Magnetization steps of spins 1 on a pentagonal antiprism

All 10 sites have spin s = 1. H = Σ J Sᵢ·Sⱼ over 20 bonds:
J = 1 on the path 1–2–…–10, 1–5, 1–6, 1–7, 2–7, 2–8, 3–8, 3–9, 4–9, 4–10, 5–10, 6–10
Bound the lowest energy E(S) of each total spin. With M the total Sᶻ, which M are provably the ground state's in H − hM?

Bounds on E(S) are rounded outwards (lower ones down, upper ones up), and the largest ε is rounded up. Gaps, steps and percentages come from the printed numbers.

The polarized state has E(10) = 20×1 = 20. A magnon Σ uᵢS⁻ᵢ lowers this by ε if εuᵢ = Σⱼ J sⱼ(uᵢ − uⱼ). Here Σⱼ J sⱼ is 4 on every site, which leads to ε(ε − 4)(ε − 5)⁴(ε² − 8ε + 11)² = 0. The largest ε is the top root of ε² − 8ε + 11, just under 6.2361 (2-fold). With each spin split into 2s spins 1/2, magnons are bosons whose hard cores and SᶻSᶻ repulsion (J > 0) only raise the energy, so E(10 − k) ≥ 20 − 6.2361k, and ε is the saturation field.

For S = 1, split H − 1.5M into solvable pieces and their symmetry images, whose minima add up to a lower bound. S(A) sums the spins on the sites A, and a ⊗ b → c gives the sizes of two spins and of their sum. M′ is a piece's own M:
  0.25 S₁·S(2,5) is least at 1 ⊗ 2 → 1: 0.25×(−3) = −0.75 [10 images]
  0.25 S(1,2,7)² − 0.5M′ is least at spin 0: 0.25×0 − 0.5×0 = 0 [10 images]
Bonds in several pieces get their full J: 0.5 + 2×0.25 = 1 on 1–2; 2×0.5 = 1 on 1–6 (and bonds equivalent by symmetry). The pieces' fields total 3×0.5 = 1.5 on every site. Subtract the squares' s(s+1) terms, 15. The sum is −10×0.75 − 15 = −22.5, so at M = S, E(S) ≥ −22.5 + 1.5S.

A moment bound minimizes ⟨H⟩ requiring only ⟨O†O⟩ ≥ 0 for spin polynomials O of a given degree (at degree 3, scalars and vectors on connected sites), and that S² acts as S(S+1) in the moments used. From degree 2 it also uses two facts about a sector's lowest state: ⟨[H, Sᵢ·Sⱼ×Sₖ]⟩ = 0, and ⟨[O, [H, O]]⟩ ≥ 0 for O = Σ c Sᵢ·Sⱼ. At S = 1 the sizes are 5 (<0.1 s), 76 (<0.1 s) and 496 (0.7 s) moments. Certified bounds on E(S), with the pieces retuned for each S:
S | multiplets | magnons ≥ | pieces ≥ | degree 1 ≥ | degree 2 ≥ | degree 3 ≥ | trial ≤
9 | 9 | 13.763 | 13.500 | 5.701 | 13.484 | 13.760 | 13.764
8 | 45 | 7.527 | 7.000 | 0.089 | 7.625 | 7.951 | 8.035
7 | 155 | 1.291 | 0.500 | −4.900 | 2.410 | 2.736 | 2.900
6 | 405 | −4.945 | −5.000 | −9.265 | −2.160 | −1.861 | −1.632
5 | 837 | −11.181 | −10.000 | −13.007 | −6.087 | −5.825 | −5.554
4 | 1398 | −17.417 | −14.000 | −16.125 | −9.378 | −9.141 | −8.834
3 | 1890 | −23.653 | −17.500 | −18.620 | −12.028 | −11.794 | −11.484
2 | 2025 | −29.889 | −19.500 | −20.490 | −14.017 | −13.767 | −13.488
1 | 1585 | −36.125 | −21.000 | −21.738 | −15.336 | −15.054 | −14.847
0 | 603 | −42.361 | −22.500 | −22.361 | −15.977 | −15.646 | −15.560

Relative to the spectrum's width, about 20 + 15.56 = 35.56, the worst gaps to the trial energies are 75% for magnons (at S = 0), 20% for pieces (at S = 0), 23% for degree 1 (at S = 9), 1.5% for degree 2 (at S = 3) and 0.87% for degree 3 (at S = 3).

M = S is lowest wherever its trial energy − hS is below the lower bound − hS′ of every other spin S′. That proves these steps below saturation:
  M = 0 between h = 0 and −15.054 + 15.56 = 0.506
  M = 1 between h = −14.847 + 15.646 = 0.799 and −13.767 + 14.847 = 1.08
  M = 2 between h = −13.488 + 15.054 = 1.566 and −11.794 + 13.488 = 1.694
  M = 3 between h = −11.484 + 13.767 = 2.283 and −9.141 + 11.484 = 2.343
  M = 4 between h = −8.834 + 11.794 = 2.96 and −5.825 + 8.834 = 3.009
  M = 5 between h = −5.554 + 9.141 = 3.587 and −1.861 + 5.554 = 3.693
  M = 6 between h = −1.632 + 5.825 = 4.193 and 2.736 + 1.632 = 4.368
  M = 7 between h = 2.9 + 1.861 = 4.761 and 7.951 − 2.9 = 5.051
  M = 8 between h = 8.035 − 2.736 = 5.299 and 13.763 − 8.035 = 5.728
  M = 9 between h = 13.764 − 7.951 = 5.813 and 20 − 13.764 = 6.236
The widest of these, at M = 0, spans 8.1% of the saturation field.